Anticommuting sets for the transverse-field Ising model on an infinite decorated chain of three sites per cell

Each site has a spin ½ with Pauli matrices X, Y, Z, and a string is a product of these. H is the sum of h over all shifts of the site numbers by multiples of 3. Enclose the ground-state energy per cell, e₀, for
  (a) h = 4Z₁Z₃ + Z₁Z₅ + Z₂Z₃ + Z₂Z₆ + Z₃Z₅ − 2X₁ − 5X₂ − 5X₃
  (b) h = −Z₁Z₃ − Z₁Z₅ − Z₂Z₃ − Z₂Z₆ − Z₃Z₅ − 3X₁ − 3X₂ − 3X₃
  (c) h = −Z₁Z₃ − Z₁Z₅ − 3Z₂Z₃ − 3Z₂Z₆ − 2Z₃Z₅ − 5X₁ − 5X₂ − 3X₃

Bounds are rounded outwards (lower ones down, upper ones up). Percentages come from the rounded numbers as printed.

(a) Giving each term its own lowest eigenvalue, e₀ ≥ −20. After averaging the state over shifts, a string and its shifts have the same mean. These terms anticommute:
  Z₁Z₃ with X₁, X₃
  Z₁Z₅ with X₁, X₅
  Z₂Z₃ with X₂, X₃
  Z₂Z₆ with X₂, X₆
  Z₃Z₅ with X₃, X₅
A sum Σ aP of mutually anticommuting strings squares to Σ a², so it is at least −√(Σ a²). Splitting the terms into such groups,
  −2X₁ + Z₁Z₅ ≥ −√(4 + 1) = −√5
  −5X₂ + Z₂Z₃ ≥ −√(25 + 1) = −√26
  −5X₃ + 4Z₁Z₃ ≥ −√(25 + 16) = −√41
  Z₃Z₅ + Z₂Z₆ ≥ −2 (term by term)
and e₀ ≥ −2 − √5 − √26 − √41 ≥ −15.7383.

Putting a = ⟨P⟩ gives Σ⟨P⟩² ≤ 1 on any such set. These inequalities can be added with weights, even where the sets overlap. The weighted sets
  4 × {Z₁Z₃, X₁}
  8 × {Z₁Z₃, X₃}
  3 × {Z₂Z₃, X₂}
  3 × {Z₁Z₅, X₅}
  2 × {Z₃Z₅, X₃}
  1 × {Z₃Z₅, X₅}
  3 × {Z₂Z₆, X₂}
add up to 12⟨Z₁Z₃⟩² + 3⟨Z₁Z₅⟩² + 3⟨Z₂Z₃⟩² + 3⟨Z₂Z₆⟩² + 3⟨Z₃Z₅⟩² + 4⟨X₁⟩² + 10⟨X₂⟩² + 10⟨X₃⟩² ≤ 24. By Cauchy–Schwarz, with each squared coupling divided by its coefficient in that sum,
  ⟨h⟩² ≤ 24·(16/12 + 1/3 + 1/3 + 1/3 + 1/3 + 4/4 + 25/10 + 25/10) = 208,
so e₀ ≥ −4√13 ≥ −14.4223.

For an upper bound, take the state (unnormalized, with Z = 1 on ↑), repeated every three sites:
  3|↑↑↑⟩ + 6|↑↑↓⟩ + 3|↑↓↑⟩ + 5|↑↓↓⟩ + 5|↓↑↑⟩ + 3|↓↑↓⟩ + 6|↓↓↑⟩ + 3|↓↓↓⟩ on sites 1, 2 and 3, with ⟨X₁⟩ = ⟨X₃⟩ = 66/79, ⟨Z₁⟩ = ⟨Z₂⟩ = ⟨Z₃⟩ = 0, ⟨X₂⟩ = 78/79, ⟨Z₁Z₃⟩ = −43/79, ⟨Z₂Z₃⟩ = −11/79
A term's mean is the product of its parts' means in the blocks. This gives ⟨h⟩ = 4·(−43/79) − 11/79 − 2·(66/79) − 5·(78/79) − 5·(66/79) = −1035/79 ≤ −13.1012.

Hence −14.4223 ≤ e₀ ≤ −13.1012, a gap of 10% of the trial energy's depth below the spectrum's mean (at 0). A ring of 12 sites gives −13.227 (uncertified).

(b) Term by term, e₀ ≥ −14. Grouping the terms,
  −3X₁ − Z₁Z₃ ≥ −√(9 + 1) = −√10
  −3X₂ − Z₂Z₃ ≥ −√(9 + 1) = −√10
  −3X₃ − Z₃Z₅ ≥ −√(9 + 1) = −√10
  −Z₁Z₅ − Z₂Z₆ ≥ −2 (term by term)
and e₀ ≥ −2 − 3√10 ≥ −11.4869.

The weighted sets
  2 × {Z₁Z₃, X₁}
  1 × {Z₁Z₃, X₃}
  2 × {Z₂Z₃, X₂}
  1 × {Z₂Z₃, X₃}
  3 × {Z₁Z₅, X₁}
  3 × {Z₃Z₅, X₃}
  3 × {Z₂Z₆, X₂}
add up to 3⟨Z₁Z₃⟩² + 3⟨Z₁Z₅⟩² + 3⟨Z₂Z₃⟩² + 3⟨Z₂Z₆⟩² + 3⟨Z₃Z₅⟩² + 5⟨X₁⟩² + 5⟨X₂⟩² + 5⟨X₃⟩² ≤ 15. By Cauchy–Schwarz,
  ⟨h⟩² ≤ 15·(1/3 + 1/3 + 1/3 + 1/3 + 1/3 + 9/5 + 9/5 + 9/5) = 106,
so e₀ ≥ −√106 ≥ −10.2957.

For an upper bound, take the state, repeated every three sites:
  3|↑↑↑⟩ + 3|↑↑↓⟩ + 3|↑↓↑⟩ + 4|↑↓↓⟩ + 2|↓↑↑⟩ + 3|↓↑↓⟩ + 3|↓↓↑⟩ + 6|↓↓↓⟩ on sites 1, 3 and 5, with ⟨X₁⟩ = 96/101, ⟨X₃⟩ = ⟨X₅⟩ = 90/101, ⟨Z₃⟩ = ⟨Z₅⟩ = −39/101, ⟨Z₁Z₃⟩ = ⟨Z₁Z₅⟩ = 25/101, ⟨Z₃Z₅⟩ = 29/101
This gives ⟨h⟩ = −25/101 − 25/101 − (−39/101)·(−39/101) − (−39/101)·(−39/101) − 29/101 − 3·(96/101) − 3·(90/101) − 3·(90/101) ≤ −9.2784.

Hence −10.2957 ≤ e₀ ≤ −9.2784, a gap of 11% of the trial energy's depth below the spectrum's mean (at 0). A ring of 12 sites gives −9.513.

(c) Term by term, e₀ ≥ −23. Grouping the terms,
  −5X₁ − Z₁Z₃ ≥ −√(25 + 1) = −√26
  −5X₂ − 3Z₂Z₃ ≥ −√(25 + 9) = −√34
  −3X₆ − 3Z₂Z₆ ≥ −√(9 + 9) = −3√2
  −Z₁Z₅ − 2Z₃Z₅ ≥ −3 (term by term)
and e₀ ≥ −3 − 3√2 − √26 − √34 ≥ −18.1727.

The weighted sets
  2 × {Z₁Z₃, X₁}
  2 × {Z₂Z₃, X₂}
  1 × {Z₂Z₃, X₃}
  2 × {Z₁Z₅, X₁}
  2 × {Z₃Z₅, X₃}
  3 × {Z₂Z₆, X₂}
add up to 2⟨Z₁Z₃⟩² + 2⟨Z₁Z₅⟩² + 3⟨Z₂Z₃⟩² + 3⟨Z₂Z₆⟩² + 2⟨Z₃Z₅⟩² + 4⟨X₁⟩² + 5⟨X₂⟩² + 3⟨X₃⟩² ≤ 12. By Cauchy–Schwarz,
  ⟨h⟩² ≤ 12·(1/2 + 1/2 + 9/3 + 9/3 + 4/2 + 25/4 + 25/5 + 9/3) = 279,
so e₀ ≥ −3√31 ≥ −16.7033.

For an upper bound, take these blocks side by side, repeated every three sites:
  3|↑⟩ + 2|↓⟩ on site 1, with ⟨X₁⟩ = 12/13, ⟨Z₁⟩ = 5/13
  3|↑⟩ + |↓⟩ on site 2, with ⟨X₂⟩ = 3/5, ⟨Z₂⟩ = 4/5
  5|↑⟩ + |↓⟩ on site 3, with ⟨X₃⟩ = 5/13, ⟨Z₃⟩ = 12/13
This gives ⟨h⟩ = −(5/13)·(12/13) − (5/13)·(4/5) − 3·(4/5)·(12/13) − 3·(4/5)·(12/13) − 2·(12/13)·(4/5) − 5·(12/13) − 5·(3/5) − 3·(5/13) ≤ −15.3396.

Hence −16.7033 ≤ e₀ ≤ −15.3396, a gap of 8.9% of the trial energy's depth below the spectrum's mean (at 0). A ring of 12 sites gives −15.477.